# Bounds from the two-particle reduced Hamiltonian: two As–H σ bonds and one lone pair of arsine with its As–H2, As–H3 and As–H4 bonds stretched to 1.70 Å

Arsine (AsH₃, SMILES [AsH3]), with its As–H2, As–H3 and As–H4 bonds stretched from 1.50 to 1.70 Å. We keep 6 electrons in 5 localized RHF/def2-SVP orbitals, and freeze the other 30. Filled in the mean field: 1 = sp(As), 2 = σ(As–H3), 3 = σ(As–H4). Empty: 4 = σ*(As–H3), 5 = σ*(As–H4). Only the repulsion integrals that round to at least 20 millihartree in size are kept, and the mean field of the others is included in h.

H = Σ h_pq E_pq + ½ Σ (pq|rs) (E_pq E_rs − δ_qr E_ps), where E_pq = a†_p↑ a_q↑ + a†_p↓ a_q↓. It is defined by these rounded integrals, in units of 5 millihartree, with h_pq = h_qp and (pq|rs) = (qp|rs) = (rs|pq). Any others are zero.
h11 = −443, h22 = −437, h33 = −437, h44 = −346, h55 = −346, h12 = −29, h13 = −29, h14 = −21, h15 = −21, h23 = −12, h24 = −24, h25 = −8, h34 = −8, h35 = −24, h45 = 6
(11|11) = 98, (11|22) = 60, (11|33) = 60, (11|44) = 66, (11|55) = 66, (22|22) = 105, (22|33) = 56, (22|44) = 92, (22|55) = 57, (33|33) = 105, (33|44) = 57, (33|55) = 92, (44|44) = 90, (44|55) = 58, (55|55) = 90
(12|12) = 4, (13|13) = 4, (14|14) = 8, (15|15) = 8, (24|24) = 25, (35|35) = 25
(11|24) = 14, (11|35) = 14, (22|12) = 6, (22|14) = 11, (22|24) = −16, (22|34) = 4, (22|35) = 8, (33|13) = 6, (33|15) = 11, (33|24) = 8, (33|25) = 4, (33|35) = −16, (44|14) = 6, (44|24) = −13, (44|35) = 9, (55|15) = 6, (55|24) = 9, (55|35) = −13
(12|14) = 5, (13|15) = 5

Proved bounds are rounded outwards, and the gaps between them come from the printed numbers. Means, estimates and other approximate numbers below are rounded one at a time, so a list of them can miss its exact total in the last digit, and one that shows as zero may just be small. The bounds and gains that are used to compare choices come from unrounded coefficients, so a proof with rounded ones can differ from them. Choices that are combined are tuned again together, so their gains do not simply add.

The aim is to bound the lowest energy E of 6 electrons from below, with a proof that diagonalizes only a two-particle matrix.

## A trial state

H is small enough to diagonalize numerically, so we use the ground state and its energy to choose a short trial state, allowing up to nine configurations and 36 determinants in all. For an upper bound, mix these configurations, where |↑↓220⟩ means a†_1↑ a†_2↓ a†_3↑ a†_3↓ a†_4↑ a†_4↓ acting on the vacuum, and so on:
φ1 = |22200⟩
φ2 = |22002⟩ + |20220⟩
φ3 = |02220⟩ + |02202⟩
φ4 = |↑2↓02⟩ − |↓2↑02⟩ + |↑↓220⟩ − |↓↑220⟩
The determinant |22200⟩ has the energy −2·443 − 2·437 − 2·437 + 98 + 105 + 105 + 4·60 + 4·60 + 4·56 − 2·4 − 2·4 = −1638. By the Slater–Condon rules, the lower triangle of ⟨φi|H + 1638|φj⟩ is
φ1: 0
φ2: 50, 374
φ3: 16, 8, 536
φ4: 0, −116, −92, 760
Take ψ = 50 φ1 − 7 φ2 − 2 φ3 − φ4. Then ⟨ψ|H + 1638|ψ⟩ = −18738 and ⟨ψ|ψ⟩ = 2610, so E ≤ −1638 − 18738/2610 ≤ −1645.17.

## Putting every pair in the lowest pair state

Each of N particles belongs to N − 1 pairs, so H is the sum over all pairs of M/(N − 1), where M = h(1) + h(2) + (N − 1) v(1, 2) is Coleman's reduced Hamiltonian for two particles, and v is the repulsion. If M's lowest eigenvalue is m, then M − m is a sum of projectors on pair states, each of which contributes the square of an operator that removes a pair. There are N(N − 1)/2 pairs, so E ≥ N m/2.

Write s12 for the singlet pair state of orbitals 1 and 2, t12 for their triplets, and so on. The diagonal of M is 2 h_pp + (N − 1)(pp|pp) for s_pp, and h_pp + h_qq + (N − 1)((pp|qq) ± (pq|pq)) for s_pq and t_pq. All eigenvalues below include the off-diagonal elements too, and were bounded in exact arithmetic.

With N = 6 electrons, the diagonal is
s11 −396, s12 −560, s13 −560, s14 −419, s15 −419, s22 −349, s23 −594, s24 −198, s25 −498, s33 −349, s34 −498, s35 −198, s44 −242, s45 −402, s55 −242
t12 −600, t13 −600, t14 −499, t15 −499, t23 −594, t24 −448, t25 −498, t34 −498, t35 −448, t45 −402
Its lowest singlet and triplet eigenvalues are at least −644.31 and −640.54, so E ≥ −3·644.31 = −1932.93.

The same can be done with the 4 holes. The completely filled state has the energy −1022. Holes repel each other as electrons do, and their one-particle matrix is minus the Fock matrix of that state, h′_pq = −h_pq − Σ_r (2 (pq|rr) − (pr|rq)):
h′11 = −135, h′22 = −169, h′33 = −169, h′44 = −257, h′55 = −257, h′12 = 23, h′13 = 23, h′14 = −7, h′15 = −7, h′23 = 12, h′24 = −4, h′35 = −4, h′45 = −6

With N = 4 holes, the diagonal is
s11 24, s12 −112, s13 −112, s14 −170, s15 −170, s22 −23, s23 −170, s24 −75, s25 −255, s33 −23, s34 −255, s35 −75, s44 −244, s45 −340, s55 −244
t12 −136, t13 −136, t14 −218, t15 −218, t23 −170, t24 −225, t25 −255, t34 −255, t35 −225, t45 −340
Its lowest singlet and triplet eigenvalues are at least −354.55 and −353.93, so E ≥ −1022 − 2·354.55 = −1731.1.

Holes do better, so go on with holes. The bound is still about 85.9 below the upper bound.

## Limits on how the pairs can be distributed

From now on let s12 and t12 also stand for the mean numbers of hole pairs in those states, and n1 for the mean number of holes in orbital 1. Counting pairs gives 3 n1 = 2 s11 + Σ_q (s1q + t1q), over q ≠ 1. The bound lets all 6 pairs sit in one state, which fermions can't do. None of these quantities can be negative:
- 3 − Σ s, summed over all singlet states, which is half the excess of the total spin squared over its least value.
- 1 − n_p + s_pp, 2 − n_p − n_q + 2 s_pq and 6 − 3 n_p − 3 n_q + 2 t_pq, from squaring the operators that add a pair of holes (the D condition).
- n_p − 2 s_pp, n_p + s_pq − t_pq and 3 n_p − 3 s_pq − t_pq, from squaring the operators that flip a spin in p, or move a particle from p to q without or with a spin matrix (the G condition).
Subtracting any positive multiples of them from H only lowers it, and changes only the diagonal of M and a constant. Subtracting x s_pq or x t_pq lowers that element by 3x, and subtracting x n_p lowers each element by x for each of its particles in p.

Optimizing all 71 quantities together shows that they could raise the bound to about −1694.36 (computed, not proved), and we look for a short proof that comes close to that. We add a few quantities at a time, and stop when the rest would close little of the gap to the upper bound.

## Round 1

The bound so far would be reached by about these numbers of pairs, after sharing out any under 0.1 among the rest:
s25 = 0.37, s34 = 0.36, s45 = 5.27
They imply n ≈ (0.00, 0.12, 0.12, 1.88, 1.88), against (0.01, 0.04, 0.04, 1.96, 1.96) in ψ. By itself a quantity can help only if it is negative for these numbers, and it can be used most heavily if it is nearly zero in ψ. Each table has a selection of the quantities not yet subtracted. Of those that are clearly negative, it has up to seven that are most negative compared with their effect on M, and any with Σ s. Of those that are clearly positive, it has the one that is smallest in ψ. The last column is what each quantity would add alone, with the best multiples (computed, not proved).

| quantity | for these numbers | in ψ | gain |
| --- | --- | --- | --- |
| 3 − Σ s | −3.00 | 0.00 | 0.6 |
| 1 − n4 + s44 | −0.88 | 0.02 | 23.7 |
| n4 − 2 s44 | 1.88 | 0.00 | 0.0 |
| 1 − n5 + s55 | −0.88 | 0.02 | 23.7 |
| 3 n2 − 3 s25 − t25 | −0.74 | 0.00 | 1.2 |
| 6 − 3 n4 − 3 n5 + 2 t45 | −5.27 | 0.00 | 0.6 |
| 3 n4 − 3 s45 − t45 | −10.18 | 0.13 | 1.2 |
| 3 n5 − 3 s45 − t45 | −10.17 | 0.13 | 1.2 |

Optimizing these together, and leaving out those that add little, leads us to subtract
27(1 − n4 + s44) + 27.1(1 − n5 + s55) + 1.6(6 − 3 n4 − 3 n5 + 2 t45)

This leaves the constant 63.7 to pay, and the diagonal of M becomes
s11 24, s12 −112, s13 −112, s14 −138.2, s15 −138.1, s22 −23, s23 −170, s24 −43.2, s25 −223.1, s33 −23, s34 −223.2, s35 −43.1, s44 −261.4, s45 −276.3, s55 −261.5
t12 −136, t13 −136, t14 −186.2, t15 −186.1, t23 −170, t24 −193.2, t25 −223.1, t34 −223.2, t35 −193.1, t45 −285.9
Its lowest singlet and triplet eigenvalues are at least −304.39 and −304.37, so E ≥ −1022 − 2·304.39 − 63.7 = −1694.48.

## Where the slack is

As we saw, all the quantities together give about −1694.36. They only change the diagonal of M. The full D, Q and G conditions, whose squares also mix different orbitals, would give about −1645.60 with the same limit on the spin (both computed, not proved).

The lower bound is at most 49.31 below the upper bound. Evaluating each nonnegative part in ψ shows where that slack lies.

| part | slack |
| --- | --- |
| 27(1 − n4 + s44) | 0.57 |
| 27.1(1 − n5 + s55) | 0.57 |
| 1.6(6 − 3 n4 − 3 n5 + 2 t45) | 0.00 |
| the pairs above the lowest eigenvalue of M | 48.16 |
| rounding of the total and of the rows above | 0.01 |

## Result

So −1694.48 ≤ E ≤ −1645.17 is proved for this Hamiltonian. The window is 49.31 wide (about 247 millihartree). Diagonalizing in floating point gives E ≈ −1645.50, which isn't part of the proof.

# The same method for 8 electrons in 6 orbitals of [O=CHO···CH₃···H]⁻ with C1 1.46 Å from O5 and 3.25 Å from H9

The reacting complex [O=CHO···CH₃···H]⁻, with C1 1.46 Å from O5 and 3.25 Å from H9, in a straight line. Bond lengths in Å: C1–H3 1.08. We keep 8 electrons in 6 localized RHF/6-31G orbitals, and freeze the other 26. Filled in the mean field: 1 = sp(O5), 2 = σ(C1–O5), 3 = σ(C1–H3), 4 = s(H9). Empty: 5 = σ*(C1–O5), 6 = σ*(C1–H3). Only the repulsion integrals that round to at least 20 millihartree in size are kept, and the mean field of the others is included in h.

H = Σ h_pq E_pq + ½ Σ (pq|rs) (E_pq E_rs − δ_qr E_ps), where E_pq = a†_p↑ a_q↑ + a†_p↓ a_q↓. It is defined by these rounded integrals, in units of 10 millihartree, with h_pq = h_qp and (pq|rs) = (qp|rs) = (rs|pq). Any others are zero.
h11 = −344, h22 = −382, h33 = −287, h44 = −133, h55 = −266, h66 = −196, h12 = −28, h13 = 2, h15 = 12, h16 = −3, h23 = −12, h24 = 1, h25 = 25, h26 = −2, h35 = −12, h36 = −24, h45 = 11, h56 = −9
(11|11) = 89, (11|22) = 59, (11|33) = 26, (11|44) = 11, (11|55) = 48, (11|66) = 26, (22|22) = 81, (22|33) = 38, (22|44) = 13, (22|55) = 65, (22|66) = 38, (33|33) = 70, (33|44) = 17, (33|55) = 45, (33|66) = 64, (44|44) = 52, (44|55) = 16, (44|66) = 17, (55|55) = 63, (55|66) = 45, (66|66) = 63
(12|12) = 4, (15|15) = 3, (25|25) = 17, (35|35) = 3, (36|36) = 16, (56|56) = 3
(11|12) = 3, (11|16) = 3, (11|25) = −17, (11|26) = −2, (11|35) = 2, (11|36) = 4, (11|45) = −2, (11|56) = 2, (22|12) = 4, (22|15) = −4, (22|23) = 2, (22|25) = −12, (22|35) = 4, (22|36) = 8, (22|45) = −3, (22|56) = 3, (33|15) = −3, (33|25) = 8, (33|26) = 2, (33|45) = −2, (44|25) = 2, (44|45) = 3, (55|12) = 2, (55|15) = −4, (55|35) = 2, (55|36) = 11, (55|45) = −3, (66|15) = −3, (66|25) = 8, (66|26) = 2, (66|36) = −2, (66|45) = −2
(12|15) = −3, (12|25) = −2, (23|35) = 2, (25|36) = 3, (35|56) = 2

The aim is to bound the lowest energy E of 8 electrons from below, with a proof that diagonalizes only a two-particle matrix.

## A trial state

H is small enough to diagonalize numerically, so we use the ground state and its energy to choose a short trial state, allowing up to nine configurations and 36 determinants in all. For an upper bound, mix these configurations, where |2↑220↓⟩ means a†_1↑ a†_1↓ a†_2↑ a†_3↑ a†_3↓ a†_4↑ a†_4↓ a†_6↓ acting on the vacuum, and so on:
φ1 = |222200⟩
φ2 = |220202⟩
φ3 = |202220⟩
φ4 = |2↑↑2↓↓⟩ − |2↑↓2↓↑⟩ − |2↓↑2↑↓⟩ + |2↓↓2↑↑⟩
φ5 = |2↑220↓⟩ − |2↓220↑⟩
The determinant |222200⟩ has the energy −2·344 − 2·382 − 2·287 − 2·133 + 89 + 81 + 70 + 52 + 4·59 + 4·26 + 4·11 + 4·38 + 4·13 + 4·17 − 2·4 = −1352. By the Slater–Condon rules, the lower triangle of ⟨φi|H + 1352|φj⟩ is
φ1: 0
φ2: 16, 175
φ3: 17, 0, 206
φ4: −12, −12, −12, 856
φ5: −4, 0, 0, −8, 250
Take ψ = 100 φ1 − 9 φ2 − 8 φ3 + φ4 + 2 φ5. Then ⟨ψ|H + 1352|ψ⟩ = −30409 and ⟨ψ|ψ⟩ = 10157, so E ≤ −1352 − 30409/10157 ≤ −1354.99.

## Putting every pair in the lowest pair state

All eigenvalues below include the off-diagonal elements too, and were bounded in exact arithmetic.

With N = 8 electrons, the diagonal is
s11 −65, s12 −285, s13 −449, s14 −400, s15 −253, s16 −358, s22 −197, s23 −403, s24 −424, s25 −74, s26 −312, s33 −84, s34 −301, s35 −217, s36 77, s44 98, s45 −287, s46 −210, s55 −91, s56 −126, s66 49
t12 −341, t13 −449, t14 −400, t15 −295, t16 −358, t23 −403, t24 −424, t25 −312, t26 −312, t34 −301, t35 −259, t36 −147, t45 −287, t46 −210, t56 −168
Its lowest singlet and triplet eigenvalues are at least −472.22 and −468, so E ≥ −4·472.22 = −1888.88.

The same can be done with the 4 holes. The completely filled state has the energy −778. Holes repel each other as electrons do, and their one-particle matrix is minus the Fock matrix of that state, h′_pq = −h_pq − Σ_r (2 (pq|rr) − (pr|rq)):
h′11 = −78, h′22 = −104, h′33 = −144, h′44 = −67, h′55 = −209, h′66 = −228, h′12 = 17, h′13 = −2, h′15 = 10, h′23 = 10, h′24 = −1, h′25 = −16, h′35 = −2, h′36 = −18, h′45 = 7, h′56 = −1

With N = 4 holes, the diagonal is
s11 111, s12 7, s13 −144, s14 −112, s15 −134, s16 −228, s22 35, s23 −134, s24 −132, s25 −67, s26 −218, s33 −78, s34 −160, s35 −209, s36 −132, s44 22, s45 −228, s46 −244, s55 −229, s56 −293, s66 −267
t12 −17, t13 −144, t14 −112, t15 −152, t16 −228, t23 −134, t24 −132, t25 −169, t26 −218, t34 −160, t35 −227, t36 −228, t45 −228, t46 −244, t56 −311
Its lowest singlet and triplet eigenvalues are at least −299.1 and −312.97, so E ≥ −778 − 2·312.97 = −1403.94.

Holes do better, so go on with holes. The bound is still about 49.0 below the upper bound.

## Limits on how the pairs can be distributed

From now on let s12 and t12 also stand for the mean numbers of hole pairs in those states, and n1 for the mean number of holes in orbital 1. Counting pairs gives 3 n1 = 2 s11 + Σ_q (s1q + t1q), over q ≠ 1. None of these quantities can be negative:
- 3 − Σ s, summed over all singlet states, which is half the excess of the total spin squared over its least value.
- 1 − n_p + s_pp, 2 − n_p − n_q + 2 s_pq and 6 − 3 n_p − 3 n_q + 2 t_pq, from squaring the operators that add a pair of holes (the D condition).
- n_p − 2 s_pp, n_p + s_pq − t_pq and 3 n_p − 3 s_pq − t_pq, from squaring the operators that flip a spin in p, or move a particle from p to q without or with a spin matrix (the G condition).
Subtracting x s_pq or x t_pq lowers that element by 3x, and subtracting x n_p lowers each element by x for each of its particles in p.

Optimizing all 103 quantities together shows that they could raise the bound to about −1371.25 (computed, not proved), and we look for a short proof that comes close to that.

## Round 1

The bound so far would be reached by about these numbers of pairs, after sharing out any under 0.1 among the rest:
t56 = 6
They imply n ≈ (0.00, 0.00, 0.00, 0.00, 2.00, 2.00), against (0.00, 0.01, 0.02, 0.00, 1.99, 1.98) in ψ. The last column is what each quantity would add alone, with the best multiples (computed, not proved).

| quantity | for these numbers | in ψ | gain |
| --- | --- | --- | --- |
| 3 − Σ s | 3.00 | 0.00 | 0.0 |
| 1 − n5 + s55 | −1.00 | 0.01 | 24.4 |
| 1 − n6 + s66 | −1.00 | 0.01 | 13.9 |
| 2 − n5 − n6 + 2 s56 | −2.00 | 0.00 | 4.8 |
| n5 + s56 − t56 | −4.00 | 0.02 | 9.5 |
| n6 + s56 − t56 | −4.00 | 0.01 | 9.5 |

Optimizing these together, and leaving out those that add little, leads us to subtract
9.6(3 − Σ s) + 33.5(1 − n5 + s55) + 7.4(n5 + s56 − t56)

This leaves the constant 62.3 to pay, and the diagonal of M becomes
s11 139.8, s12 35.8, s13 −115.2, s14 −83.2, s15 −79.1, s16 −199.2, s22 63.8, s23 −105.2, s24 −103.2, s25 −12.1, s26 −189.2, s33 −49.2, s34 −131.2, s35 −154.1, s36 −103.2, s44 50.8, s45 −173.1, s46 −215.2, s55 −248.5, s56 −260.3, s66 −238.2
t12 −17, t13 −144, t14 −112, t15 −125.9, t16 −228, t23 −134, t24 −132, t25 −142.9, t26 −218, t34 −160, t35 −200.9, t36 −228, t45 −201.9, t46 −244, t56 −262.7
Its lowest singlet and triplet eigenvalues are at least −265.91 and −265.89, so E ≥ −778 − 2·265.91 − 62.3 = −1372.12.

## Where the slack is

As we saw, all the quantities together give about −1371.25. They only change the diagonal of M. The full D, Q and G conditions, whose squares also mix different orbitals, would give about −1355.24 with the same limit on the spin (both computed, not proved).

The lower bound is at most 17.13 below the upper bound.

| part | slack |
| --- | --- |
| 9.6(3 − Σ s) | 0.00 |
| 33.5(1 − n5 + s55) | 0.21 |
| 7.4(n5 + s56 − t56) | 0.13 |
| the pairs above the lowest eigenvalue of M | 16.79 |

## Result

So −1372.12 ≤ E ≤ −1354.99 is proved for this Hamiltonian. The window is 17.13 wide (about 171 millihartree). Diagonalizing in floating point gives E ≈ −1355.20, which isn't part of the proof.

# The same method for one N–S σ and one π bond and one lone pair of thiazyl fluoride

Thiazyl fluoride (FNS, SMILES N#SF). Bond lengths in Å: N–S 1.42. We keep 6 electrons in 5 localized RHF/cc-pVDZ orbitals, and freeze the other 26. Filled in the mean field: 1 = σ(N–S), 2 = sp(N), 3 = π(N–S). Empty: 4 = π*(N–S), 5 = σ*(N–S).

H = Σ h_pq E_pq + ½ Σ (pq|rs) (E_pq E_rs − δ_qr E_ps), where E_pq = a†_p↑ a_q↑ + a†_p↓ a_q↓. It is defined by these rounded integrals, in units of 5 millihartree, with h_pq = h_qp and (pq|rs) = (qp|rs) = (rs|pq). Any others are zero.
h11 = −791, h22 = −647, h33 = −553, h44 = −545, h55 = −477, h12 = −43, h15 = −78, h25 = −11, h34 = −91
(11|11) = 163, (11|22) = 99, (11|33) = 104, (11|44) = 107, (11|55) = 124, (22|22) = 154, (22|33) = 79, (22|44) = 108, (22|55) = 91, (33|33) = 92, (33|44) = 90, (33|55) = 92, (44|44) = 106, (44|55) = 96, (55|55) = 109
(12|12) = 2, (13|13) = 12, (14|14) = 6, (15|15) = 26, (23|23) = 5, (24|24) = 15, (25|25) = 6, (34|34) = 25, (35|35) = 6, (45|45) = 6
(11|15) = 20, (11|25) = 8, (11|34) = 16, (22|12) = 3, (22|15) = 26, (22|25) = −11, (22|34) = 35, (33|15) = 3, (33|25) = 6, (33|34) = 2, (44|12) = 3, (44|15) = 17, (44|25) = 2, (44|34) = 19, (55|15) = 13, (55|25) = 5, (55|34) = 9
(12|15) = 4, (12|25) = 1, (12|34) = 4, (13|14) = 4, (13|23) = 3, (13|24) = 7, (13|35) = −2, (13|45) = 8, (14|23) = 4, (14|24) = 5, (14|35) = 4, (14|45) = 4, (15|25) = −2, (15|34) = 19, (23|24) = 9, (23|35) = 2, (23|45) = 2, (24|35) = 1, (24|45) = 4, (25|34) = −3

The aim is to bound the lowest energy E of 6 electrons from below, with a proof that diagonalizes only a two-particle matrix.

## A trial state

H is small enough to diagonalize numerically, so we use the ground state and its energy to choose a short trial state, allowing up to nine configurations and 36 determinants in all. For an upper bound, mix these configurations, where |22↑↓0⟩ means a†_1↑ a†_1↓ a†_2↑ a†_2↓ a†_3↑ a†_4↓ acting on the vacuum, and so on:
φ1 = |22200⟩
φ2 = |22020⟩
φ3 = |↑2↑↓↓⟩ − 2|↑2↓↑↓⟩ + |↑2↓↓↑⟩ + |↓2↑↑↓⟩ − 2|↓2↑↓↑⟩ + |↓2↓↑↑⟩
φ4 = |02202⟩
φ5 = |20220⟩
φ6 = |2↑↑↓↓⟩ − |2↑↓↑↓⟩ − |2↓↑↓↑⟩ + |2↓↓↑↑⟩
φ7 = |22↑↓0⟩ − |22↓↑0⟩
φ8 = |22002⟩
φ9 = |02022⟩
The determinant |22200⟩ has the energy −2·791 − 2·647 − 2·553 + 163 + 154 + 92 + 4·99 + 4·104 + 4·79 − 2·2 − 2·12 − 2·5 = −2483. By the Slater–Condon rules, the lower triangle of ⟨φi|H + 2483|φj⟩ is
φ1: 0
φ2: 25, 150
φ3: 114, 66, 4062
φ4: 26, 0, 66, 498
φ5: 15, 5, 0, 0, 184
φ6: −14, −16, 216, 0, −6, 940
φ7: 0, 34, 90, 0, −18, −20, 182
φ8: 6, 6, −48, 12, 0, −6, 0, 267
φ9: 0, 26, 114, 25, 0, 0, 0, 6, 640
Take ψ = 100 φ1 − 15 φ2 − 3 φ3 − 5 φ4 − 7 φ5 + 2 φ6 + 3 φ7 − 2 φ8 + φ9. Then ⟨ψ|H + 2483|ψ⟩ = −97844 and ⟨ψ|ψ⟩ = 10446, so E ≤ −2483 − 97844/10446 ≤ −2492.36.

## Putting every pair in the lowest pair state

All eigenvalues below include the off-diagonal elements too, and were bounded in exact arithmetic.

With N = 6 electrons, the diagonal is
s11 −767, s12 −933, s13 −764, s14 −771, s15 −518, s22 −524, s23 −780, s24 −577, s25 −639, s33 −646, s34 −523, s35 −540, s44 −560, s45 −512, s55 −409
t12 −953, t13 −884, t14 −831, t15 −778, t23 −830, t24 −727, t25 −699, t34 −773, t35 −600, t45 −572
Its lowest singlet and triplet eigenvalues are at least −992.06 and −962.72, so E ≥ −3·992.06 = −2976.18.

The same can be done with the 4 holes. The completely filled state has the energy −1660. Holes repel each other as electrons do, and their one-particle matrix is minus the Fock matrix of that state, h′_pq = −h_pq − Σ_r (2 (pq|rr) − (pr|rq)):
h′11 = −194, h′22 = −233, h′33 = −221, h′44 = −311, h′55 = −394, h′12 = 40, h′15 = −44, h′25 = −5, h′34 = −37

With N = 4 holes, the diagonal is
s11 101, s12 −124, s13 −67, s14 −166, s15 −138, s22 −4, s23 −202, s24 −175, s25 −336, s33 −166, s34 −187, s35 −321, s44 −304, s45 −399, s55 −461
t12 −136, t13 −139, t14 −202, t15 −294, t23 −232, t24 −265, t25 −372, t34 −337, t35 −357, t45 −435
Its lowest singlet and triplet eigenvalues are at least −476.82 and −443.72, so E ≥ −1660 − 2·476.82 = −2613.64.

Holes do better, so go on with holes. The bound is still about 121.3 below the upper bound.

## Limits on how the pairs can be distributed

From now on let s12 and t12 also stand for the mean numbers of hole pairs in those states, and n1 for the mean number of holes in orbital 1. Counting pairs gives 3 n1 = 2 s11 + Σ_q (s1q + t1q), over q ≠ 1. None of these quantities can be negative:
- 3 − Σ s, summed over all singlet states, which is half the excess of the total spin squared over its least value.
- 1 − n_p + s_pp, 2 − n_p − n_q + 2 s_pq and 6 − 3 n_p − 3 n_q + 2 t_pq, from squaring the operators that add a pair of holes (the D condition).
- n_p − 2 s_pp, n_p + s_pq − t_pq and 3 n_p − 3 s_pq − t_pq, from squaring the operators that flip a spin in p, or move a particle from p to q without or with a spin matrix (the G condition).
Subtracting x s_pq or x t_pq lowers that element by 3x, and subtracting x n_p lowers each element by x for each of its particles in p.

Optimizing all 71 quantities together shows that they could raise the bound to about −2521.10 (computed, not proved), and we look for a short proof that comes close to that.

## Round 1

The bound so far would be reached by about these numbers of pairs, after sharing out any under 0.1 among the rest:
s11 = 0.11, s55 = 5.89
They imply n ≈ (0.07, 0.00, 0.00, 0.00, 3.93), against (0.02, 0.01, 0.06, 1.93, 1.98) in ψ. That puts more than two holes in orbital 5. The last column is what each quantity would add alone, with the best multiples (computed, not proved).

| quantity | for these numbers | in ψ | gain |
| --- | --- | --- | --- |
| 3 − Σ s | −3.00 | 0.00 | 33.1 |
| n5 − 2 s55 | −7.85 | 0.01 | 52.6 |
| n1 + s14 − t14 | 0.07 | 0.00 | 0.0 |
| 2 − n1 − n5 + 2 s15 | −2.00 | 0.02 | 65.6 |
| 6 − 3 n1 − 3 n5 + 2 t15 | −6.00 | 0.01 | 65.6 |
| 6 − 3 n2 − 3 n5 + 2 t25 | −5.78 | 0.05 | 64.5 |
| 6 − 3 n3 − 3 n5 + 2 t35 | −5.78 | 0.04 | 65.3 |
| 6 − 3 n4 − 3 n5 + 2 t45 | −5.78 | 0.01 | 31.9 |

Optimizing these together, and leaving out those that add little, leads us to subtract
11.5(6 − 3 n1 − 3 n5 + 2 t15)

This leaves the constant 69 to pay, and the diagonal of M becomes
s11 170, s12 −89.5, s13 −32.5, s14 −131.5, s15 −69, s22 −4, s23 −202, s24 −175, s25 −301.5, s33 −166, s34 −187, s35 −286.5, s44 −304, s45 −364.5, s55 −392
t12 −101.5, t13 −104.5, t14 −167.5, t15 −294, t23 −232, t24 −265, t25 −337.5, t34 −337, t35 −322.5, t45 −400.5
Its lowest singlet and triplet eigenvalues are at least −409.5 and −409.5, so E ≥ −1660 − 2·409.5 − 69 = −2548.

## Round 2

The bound so far would be reached by about these numbers of pairs, after sharing out any under 0.1 among the rest:
t13 = 0.13, t45 = 5.87
They imply n ≈ (0.04, 0.00, 0.04, 1.96, 1.96).

| quantity | for these numbers | in ψ | gain |
| --- | --- | --- | --- |
| 3 − Σ s | 3.00 | 0.00 | 0.0 |
| 1 − n4 + s44 | −0.96 | 0.03 | 15.2 |
| 1 − n5 + s55 | −0.96 | 0.00 | 14.1 |
| n1 + s13 − t13 | −0.09 | 0.02 | 3.5 |
| n3 + s13 − t13 | −0.09 | 0.06 | 1.2 |
| 2 − n4 − n5 + 2 s45 | −1.91 | 0.02 | 9.0 |
| n4 + s45 − t45 | −3.91 | 0.02 | 18.3 |
| n5 + s45 − t45 | −3.91 | 0.07 | 18.0 |

Optimizing these together with the ones subtracted earlier, and leaving out those that add little, leads us to subtract, in all,
7.4(1 − n4 + s44) + 18.8(6 − 3 n1 − 3 n5 + 2 t15) + 4.7(n4 + s45 − t45)

This leaves the constant 120.2 to pay, and the diagonal of M becomes
s11 213.8, s12 −67.6, s13 −10.6, s14 −106.9, s15 −25.2, s22 −4, s23 −202, s24 −172.3, s25 −279.6, s33 −166, s34 −184.3, s35 −264.6, s44 −320.8, s45 −354, s55 −348.2
t12 −79.6, t13 −82.6, t14 −142.9, t15 −294, t23 −232, t24 −262.3, t25 −315.6, t34 −334.3, t35 −300.6, t45 −361.8
Its lowest singlet and triplet eigenvalues are at least −371.72 and −371.7, so E ≥ −1660 − 2·371.72 − 120.2 = −2523.64.

## Where the slack is

As we saw, all the quantities together give about −2521.10. They only change the diagonal of M. The full D, Q and G conditions, whose squares also mix different orbitals, would give about −2493.32 with the same limit on the spin (both computed, not proved).

The lower bound is at most 31.28 below the upper bound.

| part | slack |
| --- | --- |
| 7.4(1 − n4 + s44) | 0.19 |
| 18.8(6 − 3 n1 − 3 n5 + 2 t15) | 0.23 |
| 4.7(n4 + s45 − t45) | 0.10 |
| the pairs above the lowest eigenvalue of M | 30.75 |
| rounding of the total and of the rows above | 0.01 |

## Result

So −2523.64 ≤ E ≤ −2492.36 is proved for this Hamiltonian. The window is 31.28 wide (about 156 millihartree). Diagonalizing in floating point gives E ≈ −2492.88, which isn't part of the proof.